Density-matrix bounds for the thiocyanate ion (NCS⁻) as S–C–N bends, (4e, 4o)

The model geometry is linear, with these bond lengths in Å: C–S 1.66; C–N 1.18. From there the angle S–C–N is set to θ = 90°, 105°, 120°, 135°, 150°, 165° and 180°. At each point H is the Coulomb Hamiltonian of 4 electrons in the 4 natural orbitals of a ¹A′ CASSCF/cc-pVDZ solution, with 13 inner orbitals (11 a′, 2 a″) kept full. This finite model is defined by its integrals in double precision, and its lower bounds say nothing about the continuum.

Orbitals at 165° (Cs labels; main atomic weights):
1 (a″): π(C–N); N 2p 59%, C 2p 38%
2 (a′): in-plane π(C–N); N 2p 57%, C 2p 38%
3 (a′): in-plane π*(C–N); C 2p 49%, N 2p 41%
4 (a″): π*(C–N); C 2p 52%, N 2p 40%

E(θ) is H's lowest singlet eigenvalue, in millihartree (mEh) from −489.888 hartree. The correlation energy will mean its depth below the restricted Hartree–Fock solution of H that is reached from Φ, the closed-shell determinant of these orbitals with most weight in that state. How do the lower bounds hold up along this path, and do MP2 or coupled cluster fall below them?

Energy bounds are rounded outwards (lower ones down, upper ones up), and MP2, CCSD and CCSD(T) energies towards E. The bounds' gaps, and the percentages that follow, come from the printed numbers.

⟨H⟩ is linear in the one- and two-electron density matrices (the moments), so its minimum under conditions that every state obeys is a lower bound, here certified in interval arithmetic. The minimizing moments are called the optimum. With annihilators a, occupations n = a†a and their total N, ⟨B†B⟩ ≥ 0 for any linear combination B of monomials aa (D), a†a† (Q) or a†a (G). For aaa (T1) or a†aa (T2), the three-electron terms cancel in ⟨B†B + BB†⟩ ≥ 0. The moments are spin-invariant, and obey the sum rules ⟨X(N − 4)⟩ = ⟨XS_z⟩ = 0 for X = 1 or a†a.

Full CI gives the trial state Ψ (¹A′), which is numerically exact, so the gaps below are the lower bounds' own slack.
θ | natural occupations | weight of Φ | correlation energy | E ≤
90° | 1.95 1.94 0.06 0.05 | 0.95 | 63.6 | 70.525
105° | 1.94 1.90 0.10 0.06 | 0.92 | 84.2 | 33.437
120° | 1.94 1.90 0.10 0.06 | 0.92 | 88.4 | −9.233
135° | 1.94 1.92 0.08 0.06 | 0.93 | 85.1 | −42.315
150° | 1.94 1.93 0.07 0.06 | 0.94 | 80.5 | −64.481
165° | 1.94 1.94 0.06 0.06 | 0.94 | 76.8 | −76.834
180° | 1.94 1.94 0.06 0.06 | 0.94 | 75.2 | −80.679

Lower bounds, with each gap as a share of the correlation energy:
θ | DQ | DQG | DQG+T1 | DQG+T1+T2
90° | −115.3 (292%) | 68.16 (3.7%) | 69.193 (2.1%) | 70.081 (0.70%)
105° | −200 (277%) | 29.44 (4.7%) | 31.569 (2.2%) | 32.801 (0.76%)
120° | −243 (264%) | −12.85 (4.1%) | −11.225 (2.3%) | −9.963 (0.83%)
135° | −267 (264%) | −45.38 (3.6%) | −44.256 (2.3%) | −43.062 (0.88%)
150° | −279 (266%) | −67.13 (3.3%) | −66.318 (2.3%) | −65.207 (0.90%)
165° | −283 (268%) | −79.22 (3.1%) | −78.589 (2.3%) | −77.527 (0.90%)
180° | −284 (270%) | −82.97 (3.0%) | −82.410 (2.3%) | −81.354 (0.90%)
mean seconds | 0.04 | 0.06 | 0.07 | 0.1

Next is the DQG optimum, uncertified. An eigenvalue is the least value of a condition's mean square over B with coefficients of norm 1 (– if above −10⁻⁵).
θ | DQG gap | largest difference from Ψ's occupations | T1 eigenvalue | T2 eigenvalue | gap closed by T1
90° | 2.365 | 0.0053 | −0.0049 | −0.0080 | 44%
105° | 3.997 | 0.0099 | −0.011 | −0.015 | 53%
120° | 3.617 | 0.0089 | −0.0073 | −0.011 | 45%
135° | 3.065 | 0.0073 | −0.0038 | −0.0063 | 37%
150° | 2.649 | 0.0059 | −0.0019 | −0.0035 | 31%
165° | 2.386 | 0.0050 | −0.0011 | −0.0023 | 26%
180° | 2.291 | 0.0046 | −0.00097 | −0.0019 | 24%

At 90°, Ψ has the leading weights |2200⟩ 0.948, |1111⟩ 0.021, |2020⟩ 0.015 (digits are occupations of that point's natural orbitals, in order). The DQG optimum violates T1, for example on orbitals 1 [in-plane π(C–N)], 2 [π(C–N)], 3 [π*(C–N)] and 4 [in-plane π*(C–N)]. Take B₁ = a₄↓a₂↑a₁↑ and B₂ = a₃↑a₂↓a₂↑ (braces are anticommutators).
rounded mean of | Ψ | DQG
{B₁†, B₁} = n₁↑n₂↑n₄↓ + (1−n₁↑)(1−n₂↑)(1−n₄↓) = 1 − n₁↑ − n₂↑ − n₄↓ + n₁↑n₂↑ + n₁↑n₄↓ + n₂↑n₄↓ | 0.0062 | 0.0064
{B₂†, B₂} = n₂↑n₂↓n₃↑ + (1−n₂↑)(1−n₂↓)(1−n₃↑) | 0.0012 | −0.0003
{B₁†, B₂} = −[n₂↑ + (1−n₂↑)]a†₁↑a†₄↓a₃↑a₂↓ = −a†₁↑a†₄↓a₃↑a₂↓ | −0.0026 | −0.0052
The last column's −0.0003 for B₂ is already impossible, and the cross term makes it worse. For B = B₁ + B₂, ⟨B†B + BB†⟩ = 0.0064 − 0.0003 − 2×0.0052 = −0.0043, against 0.0022 in Ψ. Alone, this 2×2 block gives E ≥ 68.28, closing 5.1% of the gap.

At 105°, where the DQG gap is largest in mEh, Ψ has the leading weights |2200⟩ 0.922, |2020⟩ 0.033, |1111⟩ 0.025. The DQG optimum violates T1, for example on orbitals 1 [π(C–N)], 2 [in-plane π(C–N)], 3 [in-plane π*(C–N)] and 4 [π*(C–N)]. Take B₁ = a₃↓a₂↑a₁↑ and B₂ = a₄↑a₁↓a₁↑.
rounded mean of | Ψ | DQG
{B₁†, B₁} = n₁↑n₂↑n₃↓ + (1−n₁↑)(1−n₂↑)(1−n₃↓) = 1 − n₁↑ − n₂↑ − n₃↓ + n₁↑n₂↑ + n₁↑n₃↓ + n₂↑n₃↓ | 0.005 | 0.004
{B₂†, B₂} = n₁↑n₁↓n₄↑ + (1−n₁↑)(1−n₁↓)(1−n₄↑) | 0.002 | −0.001
{B₁†, B₂} = [n₁↑ + (1−n₁↑)]a†₂↑a†₃↓a₄↑a₁↓ = a†₂↑a†₃↓a₄↑a₁↓ | 0.003 | 0.006
The last column's −0.001 for B₂ is already impossible, and the cross term makes it worse. For B = B₁ − B₂, ⟨B†B + BB†⟩ = 0.004 − 0.001 − 2×0.006 = −0.009, against 0.001 in Ψ. Alone, this 2×2 block gives E ≥ 29.86, closing 11% of the gap.

At 165°, Ψ has the leading weights |2200⟩ 0.943, |1111⟩ 0.022, |2020⟩ 0.017. The DQG optimum violates T1, for example on orbitals 1 [π(C–N)], 2 [in-plane π(C–N)], 3 [in-plane π*(C–N)] and 4 [π*(C–N)]. Take B₁ = a₄↑a₂↓a₂↑ and B₂ = a₃↓a₂↑a₁↑.
rounded mean of | Ψ | DQG
{B₁†, B₁} = n₂↑n₂↓n₄↑ + (1−n₂↑)(1−n₂↓)(1−n₄↑) = 1 − n₂↑ − n₂↓ − n₄↑ + n₂↑n₂↓ + n₂↑n₄↑ + n₂↓n₄↑ | 0.0333 | 0.0372
{B₂†, B₂} = n₁↑n₂↑n₃↓ + (1−n₁↑)(1−n₂↑)(1−n₃↓) | 0.0064 | 0.0060
{B₁†, B₂} = −[n₂↑ + (1−n₂↑)]a†₂↓a†₄↑a₃↓a₁↑ = −a†₂↓a†₄↑a₃↓a₁↑ | −0.0146 | −0.0160
For B = B₁ + 2B₂, the last column gives ⟨B†B + BB†⟩ = 0.0372 + 4×0.0060 − 4×0.0160 = −0.0028, against 0.0005 in Ψ. Alone, this 2×2 block gives E ≥ −78.90, closing 13% of the gap.

MP2, CCSD (iterated from the CISD amplitudes) and CCSD(T) are floating-point values for the same H, on the restricted Hartree–Fock solution that Φ relaxes to.
θ | HOMO–LUMO gap (hartree) | MP2 | CCSD | CCSD(T)
90° | 0.72 | 85.8 | 71.70 | 71.14
105° | 0.66 | 54.5 | 35.42 | 34.51
120° | 0.67 | 8.5 | −7.84 | −8.16
135° | 0.71 | −27.6 | −41.24 | −41.36
150° | 0.75 | −51.5 | −63.56 | −63.66
165° | 0.79 | −65.0 | −76.00 | −76.10
180° | 0.80 | −69.4 | −79.87 | −79.97
All the values shown lie above the upper bounds, and so above E.

One point's lower bound and another's upper bound enclose E(90°) − E(180°), which the trial energies put at 151.204.
conditions | at least | at most | width over that
DQG | 68.16 − (−80.679) = 148.839 | 70.525 − (−82.97) = 153.495 | 3.1%
DQG+T1 | 69.193 − (−80.679) = 149.872 | 70.525 − (−82.410) = 152.935 | 2.0%
DQG+T1+T2 | 70.081 − (−80.679) = 150.76 | 70.525 − (−81.354) = 151.879 | 0.74%
DQG proves that 180° is the lowest of these points in this orbital space, whereas DQ cannot rule out 90°, 105°, 120°, 135°, 150° or 165°.